First hole band in a continuum model of MoTe₂/WSe₂ at 1°

Take a moiré period of 4.9 nm and a mass of 0.6 mₑ, rounded so that a wave p = (h, j), in reciprocal vectors 60° apart, costs 139|p|² = 139(h² + hj + j²) meV. Summing over g = (1, 0), (−1, 1), (0, −1), and with illustrative couplings, one valley's holes see −10 Σ cos(g·r + 30°). K is (1/3, 1/3). With bands E₁(k) ≤ E₂(k) ≤ …, bound the first one's width W and the gap Δ = min E₂ − max E₁.

Bounds not marked as approximate are rounded outwards (lower ones down, upper ones up), scaled squared distances up and margins down. Percentages and bounds on W and Δ come from the printed numbers.

The potential is at least −26, so H ≥ 139|p|² − 26. Using that on the waves beyond a cutoff, in the Schur complement, gives a lower matrix to set against Ritz's. At Γ and ±K, combine each wave with its turns by 120°, which takes (1, 0) to (−1, 1), and by 240°, weighted by 1, ωᵐ and ω²ᵐ, with ω = exp(2πi/3). H conserves this rotation index m, and the waves with |p|² ≤ 1/3 give these small matrices:

k | m | diagonal entry | lowest level ≤ | with more waves
Γ | 0 | 0 | 0 | [−1.1, −1.0]
Γ | 1 | – | – | [133.7, 133.8]
Γ | 2 | – | – | [133.7, 133.8]
K | 0 | 139/3 − 10 cos 30° ≈ 37.67 | 37.7 | [36.9, 37.0]
K | 1 | 139/3 − 10 cos 150° ≈ 54.99 | 55.0 | [54.2, 54.3]
K | 2 | 139/3 − 10 cos 270° = 139/3 | 46.4 | [46.1, 46.2]

Time reversal gives −K the levels of K, with m = 1 and 2 exchanged. In the whole zone |k| ≤ 1/√3, and one lower matrix serves for all levels below 131 if the omitted waves lie higher:

waves | omitted waves at least | upper − lower for E₁ and E₂ at the corners
13 | 139(√4 − 1/√3)² − 26 ≈ 255 | up to about 0.21
19 | 139(√7 − 1/√3)² − 26 ≈ 569 | up to about 0.00028

The symmetry k → −k, the rotations and a mirror with complex conjugation leave 1/12 of the zone, a triangle with corners Γ = (0, 0), M = (1/2, 0) and K = (1/3, 1/3). Cut it into cells, and let μ ≤ E₁ be the lower matrix's least eigenvalue. For any point c, μ − 139|k − c|² is concave in k, so its least value at the corners bounds the whole cell. With rounded entries, four triangles give E₁ ≥ −1.3:

corners | μ there | c | 139 × squared distance to c | least difference
Γ, (1/4, 0), (1/12, 1/12) | −1.1, 7.4, 1.7 | Γ | 0, 8.7, 2.9 | −1.3
(1/12, 1/12), (1/4, 0), (1/6, 1/6) | 1.7, 7.4, 10.2 | (1/12, 1/12) | 0, 2.9, 2.9 | 1.7
(1/6, 1/6), M, K | 10.2, 28.6, 36.9 | (1/6, 1/6) | 0, 11.6, 11.6 | 10.2
(1/4, 0), M, (1/6, 1/6) | 7.4, 28.6, 10.2 | (1/4, 0) | 0, 8.7, 2.9 | 7.3

From above, freeze each cell's lowest state at its centre. Its energy is convex in k, so the corners prove E₁ ≤ 42.4:

corners | frozen state's energy there
Γ, M, (1/6, 1/6) | −0.8, 33.1, 10.4
(1/6, 1/6), (1/3, 1/12), (1/4, 1/4) | 10.4, 18.7, 24.3
(1/4, 1/4), (1/3, 1/12), K | 24.3, 19.1, 42.4
(1/3, 1/12), M, K | 20.4, 30.6, 41.5

E₂ is bounded from below like E₁, after adding to the lower matrix a large multiple of the projector on the centre's lowest state, which has rank one. Conversely, E₁ ≤ −1.0785 at Γ, E₁ ≥ 36.9817 at K and E₂ ≤ 38.7406 at M, so Δ ≤ 1.7589 and W ≥ 38.0602. The slack is the distance to that, as a share of it. Now bisect the worst cell repeatedly, each half keeping its parent's bound if that is better. Here the corner values and distances aren't rounded.

triangles, at most | min E₁ ≥ | max E₁ ≤ | min E₂ ≥ | W ≤ | slack | time
4 | −1.1 | 42.4 | 35.1 | 43.5 | 14% | 0.2 s
16 | −1.08 | 37.37 | 38.33 | 38.45 | 1.0% | 0.4 s
64 | −1.0794 | 36.9820 | 38.7402 | 38.0614 | 0.0032% | 1.5 s

So 38.0602 ≤ W ≤ 38.0614 and 1.7582 ≤ Δ ≤ 1.7589 meV. The band is isolated, with Δ/W ≥ 0.046, and has m = 0, 0 and 0 at Γ, K and −K.

As the amplitude varies from its 10 meV, these are the lowest state's m and the least margin by which it lies below the next:

amplitude | Γ | K | −K
2 | 0, by 137 | 0, by 1.7 | 0, by 1.7
6 | 0, by 133 | 0, by 5.3 | 0, by 5.3
20 | 0, by 124 | 0, by 19 | 0, by 19
60 | 0, by 131 | 0, by 65 | 0, by 65